A one-dimensional cluster A₃B₃ with contact forces

The real line holds three bosons A of mass 1 and three bosons B of mass 2. H = Σpᵢ²/2mᵢ + Σgᵢⱼδ(xᵢ − xⱼ) over 15 pairs (ħ = 1), where g(AA) = −4, g(AB) = −1 and g(BB) = −1. Is A₃B₃ stable, and where is the bottom E of its spectrum?

Decimal bounds, including those on the margin of stability, are rounded outwards (lower ones down, upper ones up). Percentages come from the printed bounds.

A pair of reduced mass μ has the cusp exp(−κ|x|), with κ = −μg: κ(AA) = 4 × 1/2 = 2, κ(AB) = 1 × 2/3 = 2/3 and κ(BB) = 1 × 1 = 1. So A₂ is bound at −½ × 2 × 4 = −4, AB is bound at −½ × 2/3 × 1 = −1/3 and B₂ is bound at −½ × 1 × 1 = −1/2.

Hall–Post: the internal kinetic energy is the sum of the pairs' relative ones with weights (mᵢ + mⱼ)/9, and each weight divides that pair's energy. That gives E ≥ −3 × 4/(2/9) − 9 × (1/3)/(1/3) − 3 × (1/2)/(4/9) = −531/8 = −66.3750.

Barta: E is at least the least Hψ/ψ of any positive ψ. The product ψ of the 15 cusps cancels every δ, and decays in each gap at the rate a = Σκ of the pairs spanning it. With vᵢ = −∂ᵢ ln ψ/mᵢ, the ten orderings up to reflection have
ordering | a | v | Hψ/ψ = −Σ½mv² | probability, rounded to sum to 1
AAABBB | 6, 8, 6, 6, 4 | −6, −2, 2, 0, 1, 2 | −27 | 0.1792
AABABB | 6, 8, 28/3, 6, 4 | −6, −2, −2/3, 10/3, 1, 2 | −31 | 0.1152
AABBAB | 6, 8, 28/3, 26/3, 4 | −6, −2, −2/3, 1/3, 14/3, 2 | −319/9 | 0.0798
AABBBA | 6, 8, 28/3, 26/3, 6 | −6, −2, −2/3, 1/3, 4/3, 6 | −121/3 | 0.0532
ABAABB | 6, 26/3, 28/3, 6, 4 | −6, −4/3, −2/3, 10/3, 1, 2 | −275/9 | 0.1064
ABABAB | 6, 26/3, 28/3, 26/3, 4 | −6, −4/3, −2/3, 1/3, 14/3, 2 | −35 | 0.0736
ABABBA | 6, 26/3, 28/3, 26/3, 6 | −6, −4/3, −2/3, 1/3, 4/3, 6 | −359/9 | 0.0491
ABBAAB | 6, 26/3, 28/3, 26/3, 4 | −6, −4/3, −1/3, 2/3, 14/3, 2 | −35 | 0.0736
BAAABB | 4, 26/3, 28/3, 6, 4 | −2, −14/3, −2/3, 10/3, 1, 2 | −77/3 | 0.1595
BAABAB | 4, 26/3, 28/3, 26/3, 4 | −2, −14/3, −2/3, 1/3, 14/3, 2 | −271/9 | 0.1104
The least value, in AABBBA, proves E ≥ −121/3 ≥ −40.3334. The probabilities go as 1/Πa, and averaging with their unrounded values gives E ≤ −205707/6601 ≤ −31.1630.

The v need not be a gradient. Squaring ∂ᵢ + mᵢvᵢ proves E ≥ −max Σ½mv² whenever the separation speeds of two neighbours, before and after their exchange, add up to at least −2g: 8 for AA, 2 for AB and 2 for BB. The optimum rounds to this, with v reversed and negated in mirror images.
ordering | v | Σ½mv²
AAABBB | −6.47, −2.47, 1.53, 0.24, 1.24, 2.24 | 31.76415
AABABB | −6.14, −2.14, −0.69, 2.6, 1.26, 2.26 | 31.6909
AABBAB | −5.89, −1.89, −0.62, 0.38, 3.72, 2.27 | 31.733
AABBBA | −5.67, −1.67, −0.59, 0.41, 1.41, 4.86 | 31.783
ABAABB | −5.84, −1.65, −1.1, 2.9, 1.33, 2.33 | 31.7831
ABABAB | −5.56, −1.54, −0.81, 0.41, 3.98, 2.34 | 31.72035
ABABBA | −5.32, −1.48, −0.56, 0.44, 1.44, 5.08 | 31.6688
ABBAAB | −5.33, −1.51, −0.51, 0.27, 4.27, 2.43 | 31.80245
BAAABB | −2.62, −4.81, −0.81, 3.19, 1.42, 2.42 | 31.72135
BAABAB | −2.5, −4.52, −0.52, 0.48, 4.25, 2.43 | 31.76695
In AAABBB, for instance, AA has 2 × 4 = 8, AB has −1.29 + 3.29 = 2 with AABABB and BB has 2 × 1 = 2. Hence E ≥ −31.80245.

For an upper bound, let the rate in a gap depend freely on the two groups that it separates: a = 5.8 for A–A₂B₃, 4.6 for B–A₃B₂, 8.2 for A₂–AB₃, 8.9 for AB–A₂B₂, 6.9 for B₂–A₃B, 6.9 for A₃–B₃ and 9.7 for A₂B–AB₂.
ordering | probability, rounded to sum to 1 | v | Σ½mv² | contacts Σga
AAABBB | 0.1602 | −5.8, −2.4, 1.3, 0, 1.15, 2.3 | 27.16 | −23.2 − 32.8 − 6.9 − 6.9 − 4.6 = −74.4
AABABB | 0.1140 | −5.8, −2.4, −0.75, 2.8, 1.15, 2.3 | 30.80 | −23.2 − 8.2 − 9.7 − 6.9 − 4.6 = −52.6
AABBAB | 0.0883 | −5.8, −2.4, −0.75, 0.4, 4.3, 2.3 | 34.96 | −23.2 − 8.2 − 9.7 − 8.9 − 4.6 = −54.6
AABBBA | 0.0701 | −5.8, −2.4, −0.75, 0.4, 1.55, 5.8 | 39.65 | −23.2 − 8.2 − 9.7 − 8.9 − 5.8 = −55.8
ABAABB | 0.1050 | −5.8, −1.55, −0.8, 2.8, 1.15, 2.3 | 30.08 | −5.8 − 8.9 − 38.8 − 6.9 − 4.6 = −65
ABABAB | 0.0814 | −5.8, −1.55, −0.8, 0.4, 4.3, 2.3 | 34.24 | −5.8 − 8.9 − 9.7 − 8.9 − 4.6 = −37.9
ABABBA | 0.0646 | −5.8, −1.55, −0.8, 0.4, 1.55, 5.8 | 38.93 | −5.8 − 8.9 − 9.7 − 8.9 − 5.8 = −39.1
ABBAAB | 0.0814 | −5.8, −1.55, −0.4, 0.8, 4.3, 2.3 | 34.24 | −5.8 − 8.9 − 9.7 − 35.6 − 4.6 = −64.6
BAAABB | 0.1324 | −2.3, −4.3, −0.8, 2.8, 1.15, 2.3 | 25.39 | −4.6 − 35.6 − 38.8 − 6.9 − 4.6 = −90.5
BAABAB | 0.1026 | −2.3, −4.3, −0.8, 0.4, 4.3, 2.3 | 29.55 | −4.6 − 35.6 − 9.7 − 8.9 − 4.6 = −63.4
The unrounded entries give E ≤ −31.4640, and sums of 3, 8 and 24 such functions, which lack in–out correlation between identical particles, give −31.4984, −31.5385 and −31.5546 (1.2 s).

Against E ≤ −31.5546, relative gaps are 110% for Hall–Post, 28% for Barta and 0.60% for the unrounded v, whose bound is −31.7441 (30 ms). Uncertified, the optimum's multipliers (and the trial state) give probability 0.145 (0.154) to AAABBB, 0.113 (0.130) to BAAABB and 0.111 (0.113) to AABABB, the trial state's three likeliest orderings, while ⟨δ⟩ is 3.02 (3.00) for AA, 2.27 (2.24) for AB and 2.27 (2.30) for BB.

The same bound on the fragments gives thresholds of at least −24.3378 for B + A₃B₂, at least −19.7309 for B₂ + A₃B, −18 for A₃ + B₃, at least −12.7725 for A + A₂B₃, at least −8.5100 for AB + A₂B₂, at least −8.1478 for A₂ + AB₃ and at least −6.9532 for A₂B + AB₂. So A₃B₃ is stable, by at least 7.2168, or about 23% of |E|.